Consistent marginals for the spin-1 XX two-leg ladder with single-ion anisotropy and a field along z

Each cell n ∈ ℤ has spins aₙ and bₙ of length 1 (ħ = 1), and

H = Σₙ [aˣₙaˣₙ₊₁ + aʸₙaʸₙ₊₁ + bˣₙbˣₙ₊₁ + bʸₙbʸₙ₊₁ + aˣₙbˣₙ + aʸₙbʸₙ − 0.5 [(aᶻₙ)² + (bᶻₙ)²] − aᶻₙ − bᶻₙ].

Bound the ground-state energy per cell, e, by requiring a cluster's density matrix to look translation invariant.

Gaps and percentages come from the printed, rounded numbers, unless stated otherwise.

On the consecutive sites a₁, b₁, a₂, b₂, a₃ (written a₁…a₃), sharing each term equally among its copies gives

K = (1/2) (aˣ₁aˣ₂ + aʸ₁aʸ₂ + aˣ₂aˣ₃ + aʸ₂aʸ₃ + aˣ₁bˣ₁ + aʸ₁bʸ₁ + aˣ₂bˣ₂ + aʸ₂bʸ₂) + bˣ₁bˣ₂ + bʸ₁bʸ₂ − (1/6) [(aᶻ₁)² + (aᶻ₂)² + (aᶻ₃)²] − (1/4) [(bᶻ₁)² + (bᶻ₂)²] − (1/3) (aᶻ₁ + aᶻ₂ + aᶻ₃) − (1/2) (bᶻ₁ + bᶻ₂),

whose translates add up to H. The lowest sectors of K begin at −4.239 for total Sᶻ = 1 (45 states), −4.30772 for 2 (30) and −4.124 for 3 (15). So e ≥ −4.3078 (bounds are verified and rounded outwards). Averaged over translations, the true state has the same reduced density matrix (marginal) on a₁b₁a₂ and a₂b₂a₃, and minimizing ⟨K⟩ under that condition raises the bound to −4.2149. To see what matters, each row below requires one more operator to have the same mean on all its copies in the cluster. Each was picked for its gain and simplicity, from up to 13 tried at that step.

operator | copies' means in the previous optimal density matrix | e ≥ | part of the full gain so far | lost if only this row is dropped (from unrounded values)
aᶻₙ | 0.40, 0.22, 0.73 | −4.2303 | 83% | 26%
aˣₙbˣₙ + aʸₙbʸₙ | −0.967, −0.918 | −4.2278 | 86% | 5%
bᶻₙ | 0.350, 0.297 | −4.2249 | 89% | under 0.1%
bˣₙaˣₙ₊₁ + bʸₙaʸₙ₊₁ | 0.905, 0.881 | −4.2240 | 90% | 6%
bᶻₙaᶻₙ₊₁ | 0.082, 0.064 | −4.2208 | 94% | 5%
(aᶻₙ)² | 0.586, 0.594, 0.571 | −4.2198 | 95% | 2%
(bᶻₙ)² | 0.574, 0.556 | −4.2190 | 96% | 0.8%

The multipliers of these conditions add terms that cancel between translates. Rounded, they give the certificate

K′ = 0.5 (aˣ₁aˣ₂ + aʸ₁aʸ₂) + 0.5 (aˣ₂aˣ₃ + aʸ₂aʸ₃) + bˣ₁bˣ₂ + bʸ₁bʸ₂ + 0.3 (aˣ₁bˣ₁ + aʸ₁bʸ₁) + 0.7 (aˣ₂bˣ₂ + aʸ₂bʸ₂) − 0.2 (aᶻ₁)² − 0.3 (aᶻ₃)² − 0.2 (bᶻ₁)² − 0.3 (bᶻ₂)² − 0.2 aᶻ₁ − 0.7 aᶻ₂ − 0.1 aᶻ₃ − 0.5 bᶻ₁ − 0.5 bᶻ₂ + 0.6 (bˣ₁aˣ₂ + bʸ₁aʸ₂) − 0.6 (bˣ₂aˣ₃ + bʸ₂aʸ₃) + 0.6 bᶻ₁aᶻ₂ − 0.6 bᶻ₂aᶻ₃.

The lowest sectors of K′ begin at −4.209 for total Sᶻ = 1, −4.2250 for 2 and −4.068 for 3. So e ≥ −4.2250. The last row's −4.2190 uses the multipliers before rounding, and the full −4.2149 uses all the conditions, in separate certificates.

Matrix-product states of bond dimension χ give e ≤ −4.020 (χ = 2), −4.059 (χ = 4), −4.064 (χ = 8) and −4.065 (χ = 16 to 32). The best product state found has −3.915, so the correlation energy is about 0.150. The table's three lower bounds impose no condition, equal means for the terms of H, and equal marginals. The gap from the third to −4.065 is given relative to the correlation energy.

best cluster tried of each length | states | no condition | terms of H | marginals | gap | time
a₁…b₂ | 81 | −4.328 | −4.328 | −4.328 | 175% | 0.05 s
a₁…a₃ | 243 | −4.3078 | −4.2247 | −4.2149 | 99.9% | 0.1 s
a₁…b₃ | 729 | −4.217 | −4.170 | −4.169 | 69% | 0.7 s

Hence −4.169 ≤ e ≤ −4.065. The lower bound comes from the marginals on a₁…b₃, by a separate certificate that is not printed. On a₁…b₃, operators outside H close 1% of the gap left at −4.170.

uncertified mean (a selection) | optimum on 5 spins | on 6 | trial state
aˣₙaˣₙ₊₁ + aʸₙaʸₙ₊₁ | −0.921 | −0.987 | −0.925
bˣₙbˣₙ₊₁ + bʸₙbʸₙ₊₁ | −1.043 | −0.987 | −0.925
aˣₙbˣₙ + aʸₙbʸₙ | −0.894 | −0.961 | −0.942
(aᶻₙ)² | 0.591 | 0.566 | 0.578
(bᶻₙ)² | 0.562 | 0.566 | 0.578
aᶻₙ | 0.431 | 0.333 | 0.348
bᶻₙ | 0.350 | 0.333 | 0.348
bˣₙaˣₙ₊₁ + bʸₙaʸₙ₊₁ | 0.893 | 0.918 | 0.879

The optimum has entropy 0.07 bits on a₁…a₃ but 1.85 on a₁b₁a₂, a drop that no translation-invariant state can have. On a₁…b₃ the drop is 1.9 bits.

With coefficient g on O = aᶻₙ + bᶻₙ, equal marginals within a₁…b₃ and freshly optimized trial states with χ ≤ 16 give:

g | e ≥ | e ≤ | product state | gap | ⟨O⟩ at the optimum | in the trial state
−0.25 | −3.840 | −3.742 | −3.545 | 50% | 0.166 | 0.170
−0.5 | −3.917 | −3.806 | −3.619 | 59% | 0.333 | 0.342
−1 | −4.169 | −4.065 | −3.915 | 69% | 0.667 | 0.697
−1.5 | −4.593 | −4.507 | −4.409 | 88% | 1.000 | 1.074
−2 | −5.201 | −5.144 | −5.103 | 139% | 1.333 | 1.482